Which operators carry a lower bound: one C≡C bond of difluoroacetylene

Difluoroacetylene (C₂F₂, SMILES FC#CF, with its heavy atoms numbered from the left). It lies in the xy plane. Bond lengths in Å: C2–C3 1.20. We keep 6 electrons in 6 atom-centred combinations of RHF/6-31G orbitals, and freeze the other 24. They are 1 = sp(C2→C3), 2 = sp(C3→C2), 3 = pz(C2), 4 = pz(C3), 5 = p(C2), 6 = p(C3).

Let a_p and b_p remove an up and a down electron from orbital p, and E_pq = a_p†a_q + b_p†b_q. Then H = Σ h_pq E_pq + ½ Σ (pq|rs) (E_pq E_rs − δ_qr E_ps) is defined by these rounded integrals, with h_pq = h_qp and (pq|rs) = (qp|rs) = (rs|pq). Any others are set to zero. That can drop small repulsion integrals. With that and the rounding, this H is only a model of the active space. Energies are in millihartree.
h11 = −3059, h22 = −3059, h33 = −2704, h44 = −2704, h55 = −2701, h66 = −2701, h12 = −842, h15 = −31, h16 = −51, h25 = 51, h26 = 31, h34 = −207, h56 = −198
(11|11) = 855, (11|22) = 594, (11|33) = 652, (11|44) = 444, (11|55) = 646, (11|66) = 440, (22|22) = 855, (22|33) = 444, (22|44) = 652, (22|55) = 440, (22|66) = 646, (33|33) = 642, (33|44) = 359, (33|55) = 575, (33|66) = 347, (44|44) = 642, (44|55) = 347, (44|66) = 575, (55|55) = 649, (55|66) = 352, (66|66) = 649
(12|12) = 14, (13|13) = 94, (14|14) = 5, (15|15) = 90, (16|16) = 6, (23|23) = 5, (24|24) = 94, (25|25) = 6, (26|26) = 90, (34|34) = 6, (35|35) = 36, (46|46) = 36, (56|56) = 6
(11|12) = 9, (11|15) = −4, (11|16) = 21, (11|25) = −5, (11|26) = 4, (11|34) = 4, (11|56) = 4, (22|12) = 9, (22|15) = −4, (22|16) = 5, (22|25) = −21, (22|26) = 4, (22|34) = 4, (22|56) = 4, (33|12) = −3, (33|16) = 15, (33|25) = 4, (33|34) = −3, (33|56) = −3, (44|12) = −3, (44|16) = −4, (44|25) = −15, (44|34) = −3, (44|56) = −3, (55|12) = −4, (55|15) = 20, (55|16) = 16, (55|25) = 8, (55|26) = 4, (55|34) = −4, (55|56) = −4, (66|12) = −4, (66|15) = −4, (66|16) = −8, (66|25) = −16, (66|26) = −20, (66|34) = −4, (66|56) = −4
(12|16) = 2, (12|25) = −2, (12|34) = 6, (12|56) = 6, (13|14) = 10, (13|23) = 9, (13|24) = 30, (13|35) = 11, (13|36) = 3, (13|45) = −2, (13|46) = −2, (14|23) = 3, (14|24) = 9, (14|46) = −2, (15|16) = 9, (15|25) = 8, (15|26) = 29, (15|56) = 2, (16|25) = 3, (16|26) = 8, (23|24) = 10, (23|35) = 2, (24|35) = 2, (24|36) = 2, (24|45) = −3, (24|46) = −11, (25|26) = 9, (26|56) = −2, (34|56) = 4, (35|46) = 4

E₀ is the lowest energy of this finite-basis H for 6 electrons with total spin 0. ⟨H⟩ is linear in the moments γ_pq = ⟨E_pq⟩ and Γ(pq|rs) = ⟨E_pq E_rs⟩ − δ_qr γ_ps, the spin-free one- and two-electron reduced density matrices (RDMs). As H is real, we can take the state to be real, with γ_pq = γ_qp and Γ(pq|rs) = Γ(rs|pq) = Γ(qp|sr). Minimizing ⟨H⟩ over all values of the moments that meet a chosen set of necessary conditions is a semidefinite program, and gives a lower bound (the variational 2-RDM method, or bootstrap).

Our operators are the excitations E_pq, the triplet excitations M_pq = √6 b_p†a_q, the singlet pairs S_pq = b_q a_p + b_p a_q, the triplet pairs T_pq = √6 a_q a_p, the hole pairs S† and T†, and c_p = √2 a_p and c†. The square roots only clear fractions. Averaging a state over all directions of its spin leaves γ and Γ unchanged, so we always do so, for trial states too. Then γ and Γ determine the averages of our operators' products. Normal ordering gives
⟨M_pq†M_rs⟩ = 3δ_pr γ_qs − Γ(qp|rs) − 2Γ(qs|rp)
⟨S_pq†S_rs⟩ = Γ(pr|qs) + Γ(ps|qr)
⟨T_pq†T_rs⟩ = Γ(pr|qs) − Γ(ps|qr)
For holes, add 2δ_pq w_rs + 2δ_rs w_pq − δ_ps w_rq − δ_rq w_ps to each Γ(pq|rs), where w = δ − γ.

The N-representability conditions that we impose are:
- Sum rules, two for the number of electrons and one for the total spin: R = Σ γ_pp − 6, R_pq = Σ_r Γ(pq|rr) − 5γ_pq and V_pq = Σ_r Γ(pr|rq) + γ_pq are zero.
- Box bounds: 0 ≤ γ_pp ≤ 2, 0 ≤ Γ(pp|qq) ≤ 4, and any other γ is within ±1 and Γ within ±2.
- ⟨A†A⟩ ≥ 0 for each single operator A above.
- The square O†O has ⟨O†O⟩ ≥ 0 for every real combination O of the operators in a chosen basis, so that their moment matrix ⟨A†B⟩ is positive semidefinite. It has a block for each type of operator, and the constant 1 counts as type E. Complete blocks give the P (S, T), Q (S†, T†) and G (E, M) conditions.

This H is small enough to diagonalize, so we do that first. To make a trial state, we take the main kets of the exact lowest state, and optimize and round their amplitudes. This trial state, which we don't normalize, gives an upper bound. In its kets, pq creates the singlet pair a_p†b_q† + a_q†b_p†, and pp creates a_p†b_p†.
ψ = 50|12 34 56⟩ + 43|11 34 56⟩ + 43|22 34 56⟩ + 36|11 44 56⟩ + 36|22 33 56⟩ + 35|11 34 66⟩ + 35|12 33 56⟩ + 35|12 33 66⟩ + 35|12 44 55⟩ + 35|12 44 56⟩ + 35|22 34 55⟩ + 34|12 34 55⟩ + 34|12 34 66⟩ + 33|11 33 66⟩ + 33|11 44 55⟩ + 33|22 33 66⟩ + 33|22 44 55⟩ + 27|11 33 56⟩ + 27|22 44 56⟩ + 26|11 34 55⟩ + 26|22 34 66⟩ + 21|11 44 66⟩ + 21|22 33 55⟩ + 17|12 33 55⟩ + 17|12 44 66⟩ + 12|11 33 55⟩ + 12|22 44 66⟩ + 5|12 35 46⟩ + 4|11 35 46⟩ + 4|22 35 46⟩ + 3|13 24 56⟩ + 3|15 26 34⟩ − 2|11 25 34⟩ − 2|11 25 44⟩ − 2|11 26 33⟩ − 2|11 26 34⟩ + 2|13 24 55⟩ + 2|13 24 66⟩ + 2|15 22 34⟩ + 2|15 22 44⟩ + 2|15 26 33⟩ + 2|15 26 44⟩ + 2|16 22 33⟩ + 2|16 22 34⟩ − |12 33 44⟩ − |12 55 66⟩ + |15 34 66⟩ − |26 34 55⟩
Its energy is U ≈ −11886.141, and its correlation energy, counted from the determinant of its most occupied natural orbitals, is 92. The orbitals hold 1.00, 1.00, 1.00, 1.00, 1.00 and 1.00 electrons. By the gap we mean U minus the lower bound, and by a gain or loss a rise or fall of the lower bound. We also use E₀ to judge our progress and decide when to stop.

We start with all 157 operators in the basis. The bound is then −11893.17, and the gap is 7.03. Adding the T1 and T2 conditions as well, ⟨O†O + OO†⟩ ≥ 0 for every cubic O, would leave 3.88. The question is which of our operators the bound needs, if we let the gap grow to a limit of about 30. Choices are made before rounding, and ties or very near ties are broken arbitrarily. Gains, losses and computed bounds follow from the rounded gaps, so a very small gain or loss shows as zero. Moments, matrix entries, weights and other diagnostics are each rounded from unrounded values, so they can disagree in the last digits, or show as zero when small. Numbers are computed in floating point unless they are called proved. Proved bounds are rounded outwards, and the windows between them come from the printed numbers, as do percentages. By the minimizer we mean the optimal moments, taken near their analytic centre if they aren't unique.

Leaving aside the smallest blocks:
block | operators | gap without it | gap with no other block
E | 37 | 351 | 98.1
M | 36 | 13.93 | 457
S | 21 | 10.32 | 1790
S† | 21 | 11.00 | 1542
T | 15 | 7.25 | 4101
T† | 15 | 7.14 | 4116

The dual solution is a certificate: it writes ⟨H⟩ as the bound plus nonnegative terms, such as weighted squares. A term's slack is its value in ψ, so the slacks add up to the gap and show where the bound, or ψ, falls short. In a tight certificate, an operator's square can therefore have a large weight only if the operator nearly annihilates ψ. A certificate's split into squares isn't unique, so squares that we quote in different places can come from different splits.

These are some of the certificate's main squares:
weight | operator | slack
424 | E22 + 0.68 E66 + 0.65 E44 − 2.32 + … | 0.7
189 | E11 − 0.49 E12 + 0.49 E21 − 2.07 + … | 0.3
144 | E42 − 0.57 E41 − 0.36 E13 + 0.32 E31 + … | 0.3
138 | E62 − 0.59 E61 − 0.38 E15 + 0.31 E51 + … | 0.5
130 | E31 − 0.66 E32 − 0.43 E24 − 0.32 E14 + … | 0.4
125 | E51 − 0.68 E52 − 0.45 E26 − 0.33 E16 + … | 0.6
75 | M22 + 0.69 M44 + 0.68 M66 + 0.56 M12 + … | 0.1
66 | S12 − 0.55 S11 − 0.55 S22 + 0.26 S34 + … | 0.3
56 | S12† + 0.56 S11† + 0.56 S22† + 0.4 S34† + … | 0.3
The operator E11 − E12 takes an electron from the antibonding combination of sp(C2→C3) and sp(C3→C2), φ1 − φ2 (where φ_p is orbital p), which holds only 0.012 electrons. So its square averages to only 0.029 in ψ, against 1.5 for E11 alone.
The operator E42 − E41 takes an electron from the antibonding combination of sp(C3→C2) and sp(C2→C3), φ2 − φ1, which holds only 0.012 electrons. So its square averages to only 0.014 in ψ, against 0.49 for E42 alone.
The operator E62 − E61 takes an electron from the antibonding combination of sp(C3→C2) and sp(C2→C3), φ2 − φ1, which holds only 0.012 electrons. So its square averages to only 0.016 in ψ, against 0.49 for E62 alone.

Losses from leaving out sum rules instead: the R_pp → 0.00; the other R_pq → 0.00; the spin rules → 0.65; all but R → 0.66.

We first remove the whole of blocks T†, c and c†, which leaves a gap of 7.14. We then try removing each operator in turn, and drop E55, M11, M13, M14, M16, M23, M24, M25, M31, M32, M41, M42, M51, M52, M61, M62, S13, S14, S23, S24, S35, S36, S45, S46, S35†, S36†, S45†, S46†, T13, T14, T15, T16, T23, T24, T26, T35, T36, T45 and T46, which add little. That leaves a gap of 7.19. From here we remove one operator at a time. Removing an operator is like adding an infinite ε to its diagonal entry in the moment matrix. As ε grows, the bound falls at the rate Z, the operator's diagonal entry in the certificate's Gram matrix. But Z shrinks as other operators take over, at first over the range r = −Z/(dZ/dε). So Zr is a rough guide to the loss. It is usually too low, and far too low if the others can't take over fully. One extra solve gives Z and r for every operator, from the interior-point solver's Hessian on the central path at a barrier weight of gap/200. The first time, we try every removal by solving again. After that we try the four with the least Zr, five at random, and those that lost least when last tried. We take the one that loses least, and the tables show it with a random sample of the others that we tried.

Next we remove these, with the gap after each: M26 → 7.23; M15 → 7.24; M64 → 7.28; M54 → 7.31; M63 → 7.31; M53 → 7.32; S16 → 7.37; S25 → 7.39; S15 → 7.41; S26 → 7.41; M33 → 7.61; M55 → 7.64.

With 79 operators left, the gap is 7.64. We try 9 removals, and show 7.
operator | Z | r | Zr | loss
E32 | 49 | 0.050 | 2.5 | 4.96
E43 | 35 | 0.33 | 12 | 14.45
M36 | 2.9 | 0.21 | 0.61 | 1.72
S34 | 11 | 0.072 | 0.79 | 1.55
S14† | 12 | 0.010 | 0.12 | 0.43
S16† | 13 | 0.011 | 0.14 | 0.48
S23† | 12 | 0.010 | 0.12 | 0.40
We remove S23†, which puts a singlet pair into sp(C3→C2) and pz(C2). That makes S14† matter more: its loss rises from 0.43 to 0.66.
The new minimizer has Γ(12|34) = 0.84 (0.87 in ψ; coefficient 12 in ⟨H⟩, counting every term with this moment) and Γ(12|43) = 0.981 (1.007 in ψ; coefficient 12 in ⟨H⟩). For A = S13†, B = S24†, C = S23† and D = S14†,
⟨A†A⟩ = 2 − γ11 − γ33 + Γ(11|33) + Γ(13|31) = 0.436
⟨A†B⟩ = Γ(12|34) + Γ(14|32) = 0.376, ⟨B†B⟩ = 2 − γ22 − γ44 + Γ(22|44) + Γ(24|42) = 0.435
⟨A†C⟩ = −γ12 + Γ(12|33) + Γ(13|32) = −0.494, ⟨B†C⟩ = −γ34 + Γ(22|34) + Γ(23|42) = −0.470, ⟨C†C⟩ = 2 − γ22 − γ33 + Γ(22|33) + Γ(23|32) = 0.563
⟨A†D⟩ = −γ34 + Γ(11|34) + Γ(13|41) = −0.465, ⟨B†D⟩ = −γ12 + Γ(12|44) + Γ(14|42) = −0.491, ⟨C†D⟩ = Γ(12|43) + Γ(13|42) = 0.515, ⟨D†D⟩ = 2 − γ11 − γ44 + Γ(11|44) + Γ(14|41) = 0.568
So O = A + B + 0.9C + 0.8D has ⟨O†O⟩ = −0.081, against 0.0057 in ψ.

With 78 operators left, the gap is 8.04. We try 11 removals, and show 6.
operator | Z | r | Zr | loss
E51 | 118 | 0.030 | 3.5 | 4.29
M35 | 2.2 | 0.080 | 0.18 | 0.54
M46 | 2.3 | 0.079 | 0.18 | 0.57
S15† | 11 | 0.016 | 0.18 | 0.88
S25† | 8.2 | 0.014 | 0.11 | 0.26
S34† | 8.6 | 0.064 | 0.55 | 1.77
We remove S25†, which puts a singlet pair into sp(C3→C2) and p(C2). That makes E11 matter more: its loss rises from 2.23 to 3.31.
The new minimizer has Γ(12|56) = 0.841 (0.864 in ψ; coefficient 12 in ⟨H⟩) and Γ(12|65) = 0.979 (1.000 in ψ; coefficient 12 in ⟨H⟩). For A = S15†, B = S26†, C = S25† and D = S16†,
⟨A†A⟩ = 2 − γ11 − γ55 + Γ(11|55) + Γ(15|51) = 0.446
⟨A†B⟩ = Γ(12|56) + Γ(16|52) = 0.390, ⟨B†B⟩ = 2 − γ22 − γ66 + Γ(22|66) + Γ(26|62) = 0.447
⟨A†C⟩ = −γ12 + Γ(12|55) + Γ(15|52) = −0.494, ⟨B†C⟩ = −γ56 + Γ(22|56) + Γ(25|62) = −0.468, ⟨C†C⟩ = 2 − γ22 − γ55 + Γ(22|55) + Γ(25|52) = 0.558
⟨A†D⟩ = −γ56 + Γ(11|56) + Γ(15|61) = −0.463, ⟨B†D⟩ = −γ12 + Γ(12|66) + Γ(16|62) = −0.493, ⟨C†D⟩ = Γ(12|65) + Γ(15|62) = 0.510, ⟨D†D⟩ = 2 − γ11 − γ66 + Γ(11|66) + Γ(16|61) = 0.557
So O = A + B + 0.9C + 0.8D has ⟨O†O⟩ = −0.045, against 0.0057 in ψ.

Next we remove T25, which leaves a gap of 8.63.

With 76 operators left, the gap is 8.63. We try 13 removals, and show 7.
operator | Z | r | Zr | loss
E32 | 62 | 0.084 | 5.2 | 7.67
E33 | 69 | 0.0083 | 0.57 | 19.03
M35 | 2.2 | 0.078 | 0.17 | 0.49
M65 | 6.5 | 0.23 | 1.5 | 3.26
S14† | 40 | 0.043 | 1.7 | 0.74
S16† | 39 | 0.040 | 1.6 | 0.97
S56† | 11 | 0.082 | 0.90 | 1.94
We remove M35, which moves an electron from p(C2) to pz(C2) and flips its spin.
The new minimizer has Γ(34|56) = 0.67 (0.75 in ψ; coefficient 8 in ⟨H⟩) and Γ(34|65) = 1.01 (1.07 in ψ; coefficient 8 in ⟨H⟩). For A = M36, B = M45, C = M35 and D = M46,
⟨A†A⟩ = 3γ66 − 2Γ(33|66) − Γ(36|63) = 1.28
⟨A†B⟩ = −2Γ(34|56) − Γ(36|54) = −0.96, ⟨B†B⟩ = 3γ55 − 2Γ(44|55) − Γ(45|54) = 1.28
⟨A†C⟩ = 3γ56 − 2Γ(33|56) − Γ(35|63) = 1.40, ⟨B†C⟩ = −2Γ(34|55) − Γ(35|54) = −1.41, ⟨C†C⟩ = 3γ55 − 2Γ(33|55) − Γ(35|53) = 1.71
⟨A†D⟩ = −2Γ(34|66) − Γ(36|64) = −1.39, ⟨B†D⟩ = 3γ56 − 2Γ(44|56) − Γ(45|64) = 1.38, ⟨C†D⟩ = −2Γ(34|65) − Γ(35|64) = −1.55, ⟨D†D⟩ = 3γ66 − 2Γ(44|66) − Γ(46|64) = 1.71
So O = A − B − 0.9C + 0.7D has ⟨O†O⟩ = −0.28, against 0.027 in ψ.

Next we remove S66, which leaves a gap of 9.78.

With 74 operators left, the gap is 9.78. We try 12 removals, and show 6.
operator | Z | r | Zr | loss
E11 | 143 | 0.011 | 1.6 | 3.24
E21 | 121 | 0.066 | 8.0 | 25.8
S33 | 7.8 | 0.12 | 0.94 | 1.44
S55 | 5.4 | 0.087 | 0.47 | 1.31
S44† | 3.5 | 0.091 | 0.32 | 0.67
T12 | 59 | 0.013 | 0.77 | 1.20
We remove S44†, which puts a singlet pair into pz(C3).
The new minimizer has Γ(24|24) = −0.029 (0.000 in ψ; coefficient 94 in ⟨H⟩) and Γ(14|24) = −0.011 (0.000 in ψ; coefficient 18 in ⟨H⟩). For A = S22†, B = S12†, C = S44† and D = S34†,
⟨A†A⟩ = 4 − 4γ22 + 2Γ(22|22) = 0.918
⟨A†B⟩ = −2γ12 + 2Γ(12|22) = −0.9858, ⟨B†B⟩ = 2 − γ11 − γ22 + Γ(11|22) + Γ(12|21) = 1.073
⟨A†C⟩ = 2Γ(24|24) = −0.057, ⟨B†C⟩ = 2Γ(14|24) = −0.021, ⟨C†C⟩ = 4 − 4γ44 + 2Γ(44|44) = 0.763
⟨A†D⟩ = 2Γ(23|24) = −0.001, ⟨B†D⟩ = Γ(13|24) + Γ(14|23) = 0.056, ⟨C†D⟩ = −2γ34 + 2Γ(34|44) = −0.933, ⟨D†D⟩ = 2 − γ33 − γ44 + Γ(33|44) + Γ(34|43) = 1.223
So O = A + 0.9B + 0.6C + 0.4D has ⟨O†O⟩ = −0.016, against 0.031 in ψ.

With 73 operators left, the gap is 10.45. We try 11 removals, and show 8.
operator | Z | r | Zr | loss
E14 | 44 | 0.070 | 3.1 | 9.74
E22 | 534 | 0.031 | 17 | 281.8
E35 | 27 | 0.010 | 0.27 | 1.44
E43 | 31 | 0.32 | 10 | 14.00
S22 | 13 | 0.025 | 0.33 | 0.49
S14† | 41 | 0.057 | 2.3 | 1.05
S15† | 4.6 | 0.11 | 0.51 | 0.90
S22† | 17 | 0.018 | 0.31 | 0.46
We remove S22†, which puts a singlet pair into sp(C3→C2). That makes the constant matter more: its loss rises from 83.7 to 205.2.
The new minimizer has Γ(12|12) = 0.446 (0.453 in ψ; coefficient 14 in ⟨H⟩) and Γ(12|22) = 0.4925 (0.4947 in ψ; coefficient 18 in ⟨H⟩). For A = S12†, B = S22†, C = S11† and D = S33†,
⟨A†A⟩ = 2 − γ11 − γ22 + Γ(11|22) + Γ(12|21) = 1.0693
⟨A†B⟩ = −2γ12 + 2Γ(12|22) = −0.9868, ⟨B†B⟩ = 4 − 4γ22 + 2Γ(22|22) = 0.918
⟨A†C⟩ = −2γ12 + 2Γ(11|12) = −0.9872, ⟨B†C⟩ = 2Γ(12|12) = 0.892, ⟨C†C⟩ = 4 − 4γ11 + 2Γ(11|11) = 0.926
⟨A†D⟩ = 2Γ(13|23) = −0.015, ⟨B†D⟩ = 2Γ(23|23) = −0.041, ⟨C†D⟩ = 2Γ(13|13) = −0.049, ⟨D†D⟩ = 4 − 4γ33 + 2Γ(33|33) = 0.77
So O = A + 0.6B + 0.5C + 0.1D has ⟨O†O⟩ = −0.010, against 0.0088 in ψ.

Next we remove these, with the gap after each: S26† → 11.65; S16† → 11.66; S15† → 11.82.

With 69 operators left, the gap is 11.82. We try 11 removals, and show 9.
operator | Z | r | Zr | loss
E12 | 127 | 0.063 | 8.0 | 42.6
E33 | 36 | 0.0079 | 0.28 | 24.5
E36 | 11 | 0.10 | 1.1 | 3.75
E64 | 52 | 0.022 | 1.1 | 73.3
M45 | 4.1 | 0.24 | 1.0 | 0.90
S12† | 27 | 0.086 | 2.3 | 3.38
S13† | 4.8 | 0.083 | 0.40 | 0.41
S24† | 18 | 0.029 | 0.52 | 0.41
T12 | 38 | 0.012 | 0.46 | 0.85
We remove S13†, which puts a singlet pair into sp(C2→C3) and pz(C2).
The new minimizer has Γ(12|34) = 0.81 (0.87 in ψ; coefficient 12 in ⟨H⟩). For A = S14†, B = S24† and C = S13†,
⟨A†A⟩ = 2 − γ11 − γ44 + Γ(11|44) + Γ(14|41) = 0.567
⟨A†B⟩ = −γ12 + Γ(12|44) + Γ(14|42) = −0.492, ⟨B†B⟩ = 2 − γ22 − γ44 + Γ(22|44) + Γ(24|42) = 0.431
⟨A†C⟩ = −γ34 + Γ(11|34) + Γ(13|41) = −0.473, ⟨B†C⟩ = Γ(12|34) + Γ(14|32) = 0.354, ⟨C†C⟩ = 2 − γ11 − γ33 + Γ(11|33) + Γ(13|31) = 0.43
So O = A + 0.7B + 0.5C has ⟨O†O⟩ = −0.028, against 0.012 in ψ.

Next we remove these, with the gap after each: S14† → 12.23; S24† → 12.23.

With 66 operators left, the gap is 12.23. We try 11 removals, and show 7.
operator | Z | r | Zr | loss
E33 | 37 | 0.0082 | 0.30 | 25.4
E35 | 27 | 0.012 | 0.32 | 2.15
E56 | 29 | 0.30 | 8.7 | 15.93
E61 | 79 | 0.12 | 9.5 | 20.5
M45 | 4.0 | 0.19 | 0.76 | 0.56
S33 | 11 | 0.13 | 1.4 | 2.33
T12 | 46 | 0.012 | 0.55 | 1.00
We remove M45, which moves an electron from p(C2) to pz(C3) and flips its spin.
The new minimizer has Γ(34|56) = 0.61 (0.75 in ψ; coefficient 8 in ⟨H⟩). For A = M46, B = M36 and C = M45,
⟨A†A⟩ = 3γ66 − 2Γ(44|66) − Γ(46|64) = 1.71
⟨A†B⟩ = −2Γ(34|66) − Γ(36|64) = −1.40, ⟨B†B⟩ = 3γ66 − 2Γ(33|66) − Γ(36|63) = 1.27
⟨A†C⟩ = 3γ56 − 2Γ(44|56) − Γ(45|64) = 1.39, ⟨B†C⟩ = −2Γ(34|56) − Γ(36|54) = −0.85, ⟨C†C⟩ = 3γ55 − 2Γ(44|55) − Γ(45|54) = 1.27
So O = A + 0.7B − 0.6C has ⟨O†O⟩ = −0.12, against 0.043 in ψ.

Next we remove these, with the gap after each: M36 → 12.79; M46 → 12.79; S22 → 13.79.

With 62 operators left, the gap is 13.79. We try 9 removals, and show 7.
operator | Z | r | Zr | loss
E33 | 50 | 0.010 | 0.50 | 25.5
E36 | 10 | 0.10 | 1.0 | 3.55
M44 | 12 | 0.32 | 3.8 | 6.63
S55 | 7.1 | 0.10 | 0.71 | 1.73
S55† | 10 | 0.17 | 1.7 | 2.89
T12 | 17 | 0.017 | 0.29 | 0.57
T56 | 23 | 0.030 | 0.69 | 1.12
We remove T12, which takes a triplet pair from sp(C2→C3) and sp(C3→C2).
The new minimizer has Γ(36|45) = 0.05 (0.01 in ψ; coefficient 0 in ⟨H⟩) and Γ(16|25) = 0.05 (0.00 in ψ; coefficient 6 in ⟨H⟩). For A = T34, B = T56 and C = T12,
⟨A†A⟩ = Γ(33|44) − Γ(34|43) = 0.013
⟨A†B⟩ = Γ(35|46) − Γ(36|45) = −0.017, ⟨B†B⟩ = Γ(55|66) − Γ(56|65) = 0.021
⟨A†C⟩ = Γ(13|24) − Γ(14|23) = −0.008, ⟨B†C⟩ = Γ(15|26) − Γ(16|25) = −0.016, ⟨C†C⟩ = Γ(11|22) − Γ(12|21) = 0.018
So O = A + B + 0.8C has ⟨O†O⟩ = −0.027, against 0.019 in ψ.

Next we remove these, with the gap after each: S44 → 14.86; T34 → 15.14; T56 → 15.14.

With 58 operators left, the gap is 15.14. We try 9 removals, and show 6.
operator | Z | r | Zr | loss
E13 | 108 | 0.058 | 6.3 | 7.44
E34 | 29 | 0.28 | 8.1 | 26.4
E46 | 33 | 0.013 | 0.43 | 72.6
M22 | 102 | 0.21 | 21 | 22.1
S34 | 4.1 | 0.10 | 0.41 | 0.63
S56 | 2.7 | 0.11 | 0.30 | 0.46
We remove S56, which takes a singlet pair from p(C2) and p(C3).
The new minimizer has Γ(35|35) = −0.05 (0.00 in ψ; coefficient 36 in ⟨H⟩). For A = S33, B = S55, C = S34 and D = S56,
⟨A†A⟩ = 2Γ(33|33) = 0.767
⟨A†B⟩ = 2Γ(35|35) = −0.1056, ⟨B†B⟩ = 2Γ(55|55) = 0.739
⟨A†C⟩ = 2Γ(33|34) = 0.9495, ⟨B†C⟩ = 2Γ(35|45) = −0.0195, ⟨C†C⟩ = Γ(33|44) + Γ(34|43) = 1.226
⟨A†D⟩ = 2Γ(35|36) = 0.0311, ⟨B†D⟩ = 2Γ(55|56) = 0.9381, ⟨C†D⟩ = Γ(35|46) + Γ(36|45) = 0.138, ⟨D†D⟩ = Γ(55|66) + Γ(56|65) = 1.254
So O = A + B − 0.7C − 0.7D has ⟨O†O⟩ = −0.014, against 0.082 in ψ.

With 57 operators left, the gap is 15.60. We try 8 removals, and show 6.
operator | Z | r | Zr | loss
E42 | 172 | 0.10 | 17 | 194.5
E46 | 35 | 0.014 | 0.49 | 72.3
E51 | 156 | 0.080 | 12 | 12.18
E64 | 36 | 0.016 | 0.58 | 72.2
S34 | 5.0 | 0.11 | 0.55 | 0.73
S34† | 5.6 | 0.19 | 1.1 | 1.23
We remove S34, which takes a singlet pair from pz(C2) and pz(C3).

With 56 operators left, the gap is 16.33. We try 10 removals, and show 6.
operator | Z | r | Zr | loss
E46 | 31 | 0.016 | 0.50 | 72.1
E66 | 328 | 0.68 | 223 | 639
M56 | 8.2 | 0.21 | 1.7 | 4.00
S55 | 0.73 | 0.60 | 0.44 | 0.72
S12† | 29 | 0.16 | 4.6 | 4.83
S66† | 7.4 | 0.11 | 0.81 | 0.90
We remove S55, which takes a singlet pair from p(C2).

Next we remove these, with the gap after each: S33 → 17.84; S11 → 17.99; S12 → 17.99; S34† → 18.97.

With 51 operators left, the gap is 18.97. We try 10 removals, and show 6.
operator | Z | r | Zr | loss
E31 | 145 | 0.073 | 11 | 33.0
E35 | 51 | 0.023 | 1.2 | 5.94
E46 | 33 | 0.016 | 0.53 | 71.8
E64 | 42 | 0.019 | 0.80 | 71.7
S33† | 1.9 | 0.79 | 1.5 | 2.70
S66† | 6.7 | 0.11 | 0.74 | 1.39
We remove S66†, which puts a singlet pair into p(C3). That makes M66 matter more: its loss rises from 6.80 to 17.1.

Next we remove these, with the gap after each: S56† → 21.91; S33† → 23.96.

With 48 operators left, the gap is 23.96. We try 11 removals, and show 5.
operator | Z | r | Zr | loss
E15 | 109 | 0.077 | 8.4 | 25.8
E35 | 50 | 0.027 | 1.4 | 70.2
E41 | 75 | 0.20 | 15 | 26.2
E44 | 391 | 0.92 | 360 | 649
S55† | 1.3 | 0.61 | 0.79 | 1.30
We remove S55†, which puts a singlet pair into p(C2).

With 47 operators left, the gap is 25.26. We try 18 removals, and show 8.
operator | Z | r | Zr | loss
E13 | 105 | 0.071 | 7.5 | 193.8
E54 | 16 | 0.17 | 2.7 | 8.3
M12 | 28 | 0.12 | 3.4 | 7.6
M43 | 12 | 0.34 | 4.1 | 14.3
M44 | 22 | 0.62 | 14 | 20.5
M56 | 12 | 0.34 | 4.1 | 14.9
S11† | 25 | 0.027 | 0.68 | 0.20
S12† | 21 | 0.032 | 0.67 | 0.20
We remove S11†, which puts a singlet pair into sp(C2→C3).

Next we remove S12†, which leaves a gap of 25.46.

Every removal that we try now would take the gap past our limit, so we stop. A check of all the removals shows that the cheapest, of M12, would raise it to 33.0. We end with these 45 operators, for which the bound is −11911.60 and the gap is 25.46:
Block E: all but E55
Block M: M12, M21, M22, M34, M43, M44, M56, M65, M66

Losses don't add. Two operators that can stand in for each other lose more together than the sum, and two that need each other lose less. We try a random 40 of the 817 pairs that share an orbital or a block. These are the three that lose most relative to the sum, the two that lose least, and three more at random:
A | B | without A | without B | without both
E14 | E35 | 23.6 | 70.2 | 98.8
E16 | E52 | 29.6 | 37.1 | 101.1
E23 | E25 | 24.7 | 30.3 | 51.8
E25 | E32 | 30.3 | 30.2 | 78.0
E32 | M34 | 30.2 | 13.8 | 42.7
E34 | E52 | 27.7 | 37.1 | 76.9
E61 | E63 | 34.3 | 8.2 | 43.0
M43 | M65 | 14.2 | 15.0 | 37.0

The sum-of-squares certificate for the conditions that we chose, rounded to rational numbers and verified in exact arithmetic, proves E₀ ≥ −11911.61. These are some of its main squares:
weight | operator | slack
726 | E22 + 0.47 E44 + 0.43 E66 − 2.26 + … | 0.8
237 | E44 + 0.64 E66 + 0.32 E33 − 2.02 + … | 0.8
232 | E11 − 0.46 E12 + 0.42 E21 − 1.2 + … | 0.3
174 | E42 − 0.54 E41 + 0.34 E31 + 0.27 E24 + … | 1.1
160 | E62 − 0.57 E61 + 0.33 E51 + 0.28 E26 + … | 1.2
102 | M22 − 0.59 M21 + 0.55 M12 + 0.38 M44 + … | 0.5
The operator E12 − E11 takes an electron from the antibonding combination of sp(C3→C2) and sp(C2→C3), φ2 − φ1, which holds only 0.012 electrons. So its square averages to only 0.029 in ψ, against 1.5 for E12 alone.

With the trial state, we have proved −11911.61 ≤ E₀ ≤ −11886.14, a window of 25.47, or 28% of ψ's correlation energy. Our earlier diagonalization gave E₀ ≈ −11889.49, so the lower bound is off by 22.12 and the upper by 3.35.